The magnetization curve of the spin-(2, ½) Heisenberg two-leg ladder with single-ion anisotropy and biquadratic exchange

Each cell n ∈ ℤ has spins aₙ and bₙ of lengths 2 and ½ (ħ = 1), and

H = H₀ − h Sᶻ_total, with H₀ = Σₙ [aₙ·aₙ₊₁ + bₙ·bₙ₊₁ + 0.5 [aₙ·bₙ + (aᶻₙ)²] − 0.2 (aₙ·aₙ₊₁)²].

Bound M, the ground state's Sᶻ per cell, for h ≥ 0.

Bounds on energies, M and h are rounded outwards (lower ones down, upper ones up). Widths come from the printed bounds.

Let e(h) be the ground-state energy per cell. At h = 6, the translates of

K = a₁·a₂ + b₁·b₂ + 0.25 a₁·b₁ + 0.25 a₂·b₂ + 0.25 (aᶻ₁)² + 0.25 (aᶻ₂)² − 0.2 (a₁·a₂)² − 3 aᶻ₁ − 3 aᶻ₂ − 3 bᶻ₁ − 3 bᶻ₂

add up to H. The lowest sectors of K begin at −13.124 for total Sᶻ = 0 (18 states), −15.100 for 1 (16), −15.030 for 2 (12) and −12.552 for 3 (8). So e(6) ≥ −15.100.

Below, L ≤ e comes in the same way from clusters of up to seven spins, with optimized weights. These are separate certificates, which are not printed, and L(6) = −13.517 improves on the bound from K. A matrix-product state with ⟨H₀⟩ ≤ ε and magnetization m (both rounded safely) gives e ≤ U = ε − hm, rounded up. Reversing all spins shows that M ≥ 0 for h > 0. A ground state at h is a trial state at h′, so (h′ − h)M ≤ U(h) − L(h′), and the best h′ on each side gives the last column. A cluster certificate proves M = 2.5 for h > 7.730.

h | ε | m | U | L | proved M
0 | −9.7869 | 0 | −9.7869 | −10.243 | within ±0.42
0.6 | −9.751 | 0.119 | −9.8224 | −10.285 | 0 to 0.54
1.2 | −9.6385 | 0.2436 | −9.9308 | −10.376 | 0 to 0.66
1.8 | −9.4382 | 0.3768 | −10.1164 | −10.534 | 0 to 0.77
2.4 | −9.1528 | 0.5128 | −10.3835 | −10.793 | 0.05 to 0.86
3 | −8.8277 | 0.6337 | −10.7288 | −11.105 | 0.19 to 0.93
3.6 | −8.5142 | 0.7291 | −11.1389 | −11.511 | 0.33 to 1.00
4.2 | −8.2105 | 0.8071 | −11.6003 | −11.956 | 0.44 to 1.06
4.8 | −7.8913 | 0.8781 | −12.1061 | −12.424 | 0.55 to 1.13
5.4 | −7.5346 | 0.948 | −12.6538 | −12.944 | 0.64 to 1.20
6 | −7.1206 | 1.0206 | −13.2442 | −13.517 | 0.72 to 1.30
6.6 | −6.6191 | 1.1001 | −13.8797 | −14.139 | 0.80 to 1.54
7.2 | −5.9491 | 1.197 | −14.5675 | −14.801 | 0.90 to 2.31
7.8 | 3.55 | 2.5 | −15.95 | −15.95 | 2.5

The trial magnetization rises at every step of this grid until it saturates.

At h = 3.6, the rows 1.8 and 6 give (−10.534 + 11.1389)/1.8 ≤ M ≤ (−11.1389 + 13.517)/2.4. That interval depends on the cluster (a run of sites in the order a₁, b₁, a₂, …) as follows.

best of up to three clusters of each length, by the sum of both L | L(1.8) | L(6) | M(3.6) | width, as a part of saturation | time
a₁…b₂ | −13.125 | −15.1 | 0 to 1.66 | 66% | 0.07 s
a₁…a₃ | −10.695 | −13.831 | 0.24 to 1.13 | 36% | 0.4 s
a₁…b₃ | −10.651 | −13.828 | 0.27 to 1.13 | 34% | 0.5 s
first table (up to 7 spins) | −10.534 | −13.517 | 0.33 to 1.00 | 27% | 7 s

The rounded table can't prove an exactly flat plateau, but it limits how wide one can be. A state of magnetization M has ⟨H₀⟩ ≥ L + hM for every row of the first table. To be a ground state it must lie at or below every trial energy, which is possible only between the fields listed here for chosen values of M.

M | ⟨H₀⟩ ≥ | lowest h | highest h
1/2 | −9.593 | (−9.593 + 9.751)/(0.5 − 0.119) ≥ 0.41 | (−7.8913 + 9.593)/(0.8781 − 0.5) ≤ 4.51
3/2 | −4.001 | (−4.001 + 6.6191)/(1.5 − 1.1001) ≥ 6.54 | (3.55 + 4.001)/(2.5 − 1.5) ≤ 7.56